Rydberg blockade on a 14-site patch of the honeycomb lattice, at detuning Δ = 0

14 atoms sit on a triangular grid of spacing 1 (dots are empty):
 .   .   .   1
   .   2   3
 4   5   .   6
   .   7   8
 9  10   .  11
   .  12  13
 .   .   .  14
A radius of 2.3 blockades 46 pairs. No such pair may be doubly excited. In units of half the Rabi frequency, H = −Σ σˣᵢ − Δk on the allowed configurations, where k counts excited atoms and Δ = 0. Bound the lowest energy E₀.

Bounds, including those on Hψ/ψ, ⟨k⟩ and the cliques' levels, are rounded outwards (lower ones down, upper ones up). Widths come from the printed bounds.

Keeping the blockade only inside the cliques {1,2,3,6}, {4,5,9}, {7,8,10,11,12,13}, {14} enlarges the space, which can only lower the energy. Each clique is then a superatom whose drive grows as √size, with lowest level −√6 > −2.45, −√4 = −2, −√3 > −1.733 and −√1 = −1, so E₀ ≥ −2.45 − 2 − 1.733 − 1 = −7.183.

Off-diagonal elements are ≤ 0, so E₀ ≥ min Hψ/ψ for any ψ > 0 (Barta). The N(k) configurations with k excitations leave at most F(k) atoms free to be excited. Take ψ = 0.53ᵏ. Then Hψ/ψ (last column) is lowest for an excited set that leaves the most free:
k | N | such a set | its free atoms | F | −k/0.53 − 0.53F ≥
0 | 1 | {} | {1…14} | 14 | −7.42
1 | 14 | {1} | {4,5,7…14} | 10 | −7.19
2 | 45 | {1,14} | {4,5,7,8,9,10} | 6 | −6.96
3 | 36 | {1,8,14} | {4,9} | 2 | −6.73
4 | 2 | {1,4,8,14} | {} | 0 | −7.55
So this ψ gives E₀ ≥ −7.55. From above, ψ = 0.45ᵏ weights the rows by N×0.2025ᵏ ≈ 1, 2.84, 1.85, 0.299, 0.00336. The unrounded weights give ⟨k⟩ ≥ 1.242, so E₀ ≤ −(2/0.45)⟨k⟩ ≤ −5.52.

Now let ψ be any function of k. Barta gives E₀ ≥ −7.03 if every ratio r(k) = ψ(k+1)/ψ(k) has F(k)r(k) ≤ 7.03 − k/r(k−1). Rounding each down:
  r(0) = 7.03/14 → 0.5021
  r(1) = (7.03 − 1/0.5021)/10 → 0.5038
  r(2) = (7.03 − 2/0.5038)/6 → 0.51
  r(3) = (7.03 − 3/0.51)/2 → 0.5738
and finally 7.03 − 4/0.5738 ≈ 0.059 ≥ 0. This is a tridiagonal eigenproblem with squared off-diagonals (k+1)F(k) = 14, 20, 18, 8. Rayleigh's upper bound replaces F(k) by its mean (k+1)N(k+1)/N(k), giving 14, 2²×45/14 ≈ 12.9, 3²×36/45 ≈ 7.20, 4²×2/36 ≈ 0.889.

Or each excited atom brings its own factor:
atoms | neighbours | factor | true occupation ≈
1, 14 | 1: {2,3,6} | 0.69 | 0.24
4, 9 | 4: {2,5,7,9,10} | 0.57 | 0.16
3, 13 | 3: {1,2,5,6,7,8} | 0.42 | 0.09
2, 12 | 2: {1,3…8} | 0.42 | 0.05
6, 11 | 6: {1,2,3,5,7,8,11} | 0.42 | 0.07
5, 10 | 5: {2,3,4,6…10} | 0.37 | 0.05
8 | 8: {2,3,5,6,7,10,11,12,13} | 0.52 | 0.08
7 | 7: {2…6,8…13} | 0.27 | 0.02
Of the 98 configurations, none is worse than the first of these three:
  {1,7,14} excited, none free: −2/0.69 − 1/0.27 ≥ −6.603
  {1,4,8,14} excited, none free: −2/0.69 − 1/0.57 − 1/0.52 ≥ −6.577
  none excited, all free: −2×0.69 − 6×0.42 − 2×0.57 − 2×0.37 − 0.27 − 0.52 ≥ −6.570
So E₀ ≥ −6.603, against −7.55 with one factor.

Barta's and Rayleigh's bounds, each optimized separately, with parameters counted after symmetry and widths relative to the 5.7363 that driving provably gains:
  ψ(k), from the two tridiagonal eigenvalues (4 parameters): [−7.0279, −5.5599], 26%
  a factor per excited atom (8 parameters): [−6.5566, −5.7121], 15%
  × a function of k (11 parameters): [−6.0734, −5.7211], 6.1%
  × a factor per free atom (18 parameters): [−5.8057, −5.7357], 1.2%
  × pair factors at distance 2 in the blockade graph (33 parameters): [−5.7716, −5.7360], 0.62%
  eigenvector (all 98 configurations): [−5.7364, −5.7363]

Eigenvectors also give E₀ ≥ −5.4016 at Δ = −0.25 and −6.1026 at 0.25. By concavity in Δ, the ground state's ⟨k⟩ lies between 4(5.7363 − 5.4016) = 1.3388 and 4(6.1026 − 5.7363) = 1.4652.